The monomer–dimer gas on the prismatic pentagonal lattice with two types of bond

The infinite prismatic pentagonal lattice has sites A, B and C in each cell (r₁,r₂). With a bare letter meaning cell 0, the bonds of type 1 are the translates of A–B, A–B(−1,0) and C–C(1,0); those of type 2 are the translates of A–C(0,−1) and B–C. Dimers cover bonds, no two sharing a site, with activity 2z on type 1 and z on type 2, where z = 2. Bound the pressure p = lim (ln Z)/N per site.

Bounds are rounded outwards (lower ones down, upper ones up). Gaps and percentages come from the printed numbers.

By Heilmann–Lieb the matching polynomial's roots are real, with squares x ≤ 4×5 = 20, as a path continues along bonds of total weight at most 5. So p is the mean of g(x) = ½ ln(1 + 2x), whose derivatives alternate in sign. By Godsil, ⟨xᵏ⟩ counts closed walks of length 2k on the tree of self-avoiding paths, each outward step weighted by its activity over z.

From A or B, the paths of 1, 2, … steps weigh 5, 17, 64, 244, 860, and the closed walks of 2, 4, … steps 5, 5² + 2×2×3 + 5 = 42, 5³ + 2×5×17 + 2×2×3² + 5² + 64 = 420, then 4632 and 54424.
From C, the paths of 1, 2, … steps weigh 6, 24, 88, 312, 1072, and the closed walks of 2, 4, … steps 6, 6² + 2×2×4 + 2×4 = 60, 6³ + 2×6×24 + 2×2×4² + 2×4² + 88 = 688, then 8400 and 106288.
With two rings of 5 bonds per cell, of total weight 16, the mean first departs from that on the tree of all non-reversing paths at k = 5: 215296/3 − 10×16/3 = 71712.

For k = 0, 1, …, the moments mₖ = ⟨xᵏ⟩ begin 1, 16/3, 48, 1528/3, 5888, 71712, 904048, 35025440/3. The means of (20 − x)xᵏ begin 44/3, 176/3, 1352/3, 12896/3, 46048, 530192.

A Gauss, Radau or Lobatto rule replaces the spectrum by a few weighted nodes with the same moments up to order K, fixing none, one or both ends of x's range as nodes. The others are the roots of a polynomial that is orthogonal under the weight which vanishes at those ends. The rule integrates a Hermite interpolant of g, whose remainder has one sign, so rules with a node at 0 give lower bounds and the others upper bounds.
K = 1: Lobatto gives (11/15) g(0) + (4/15) g(20), so p ≥ 0.495.
   Gauss gives g(16/3), so p ≤ 1.229.
K = 2: Radau gives (11/27) g(0) + (16/27) g(9), so p ≥ 0.872.
   Radau gives (11/12) g(4) + (1/12) g(20) ≈ 1.007 + 0.155, so p ≤ 1.162.
K = 3: Lobatto gives (297/845) g(0) + 0.6200 g(169/22) + (116/4065) g(20) ≈ 0 + 0.866 + 0.053, so p ≥ 0.919.
   Gauss, from the roots of 22x² − 285x + 464, gives 0.62522 g(1.9095) + 0.37478 g(11.045) ≈ 0.492 + 0.588, so p ≤ 1.080.
K = 4: Radau, from the roots of 58x² − 978x + 3263, gives (831/3263) g(0) + 0.49610 g(4.5809) + 0.249222 g(12.281) ≈ 0 + 0.575 + 0.404, so p ≥ 0.979.
   Radau, from the roots of 99x² − 1144x + 1534, gives 0.5645 g(1.548) + 0.4254 g(10.01) + 0.01012 g(20) ≈ 0.398 + 0.648 + 0.019, so p ≤ 1.065.
K = 5: Lobatto, from the roots of 6903x² − 107468x + 319748, gives 0.2339 g(0) + 0.4702 g(4.006) + 0.29253 g(11.562) + 0.003370 g(20) ≈ 0 + 0.5169 + 0.4656 + 0.0063, so p ≥ 0.988.
   Gauss, from the roots of 9x³ − 184x² + 924x − 680, gives 0.4219 g(0.8852) + 0.3972 g(6.572) + 0.18092 g(12.987) ≈ 0.2150 + 0.5261 + 0.2981, so p ≤ 1.040.
K = 6: Radau, from the roots of 23545x³ − 567372x² + 3867552x − 6617622, gives 0.1862 g(0) + 0.3632 g(2.588) + 0.3104 g(8.096) + 0.1402 g(13.41) ≈ 0 + 0.331 + 0.441 + 0.233, so p ≥ 1.005.
   Radau, from the roots of 560925x³ − 10807173x² + 49954388x − 32144618, gives 0.3931 g(0.7651) + 0.39364 g(5.983) + 0.21213 g(12.52) + 0.0010891 g(20) ≈ 0.1825 + 0.5043 + 0.3457 + 0.0020, so p ≤ 1.035.

Gaps are relative to the last row's midpoint, p ≈ 1.02, and some odd K are skipped.
K | p ≥ | p ≤ | gap/p
6 | 1.005 | 1.035 | 2.9%
7 | 1.008 | 1.027 | 1.9%
8 | 1.013 | 1.025 | 1.2%
10 | 1.0167 | 1.0211 | 0.43%
12 | 1.0178 | 1.0197 | 0.19%
14 | 1.01833 | 1.01907 | 0.073%
These rules and 14 exact moments took 0.1 s. The Mayer series begins 16/3 − 48 + 6112/9 − 11776 ≈ −11140, with growing terms. At K = 8, knowing only x ≤ 40 gives p ≤ 1.026, and having no ceiling p ≤ 1.027, which multiply the gap by 1.1 and 1.2.

The covered share of the sites is ρ = ⟨zx/(1 + zx)⟩. Its derivatives in x alternate too, and the rules without the top node are Padé approximants. These are the first few.
ρ ≤ 16z/(3 + 16z) ≤ 0.9143
ρ ≥ 16z/(3 + 27z) ≥ 0.5614
ρ ≤ (352z + 1392z²)/(66 + 855z + 1392z²) ≤ 0.8541
ρ ≥ (928z + 7296z²)/(174 + 2934z + 9789z²) ≥ 0.6867
ρ ≤ (144z + 1648z² + 2040z³)/(27 + 552z + 2772z² + 2040z³) ≤ 0.8130
K = 14 gives 0.7667 ≤ ρ ≤ 0.7708. The Bethe approximation, which ignores rings, gives p ≈ 1.01954, and that lies 0.046% of p above the upper bound.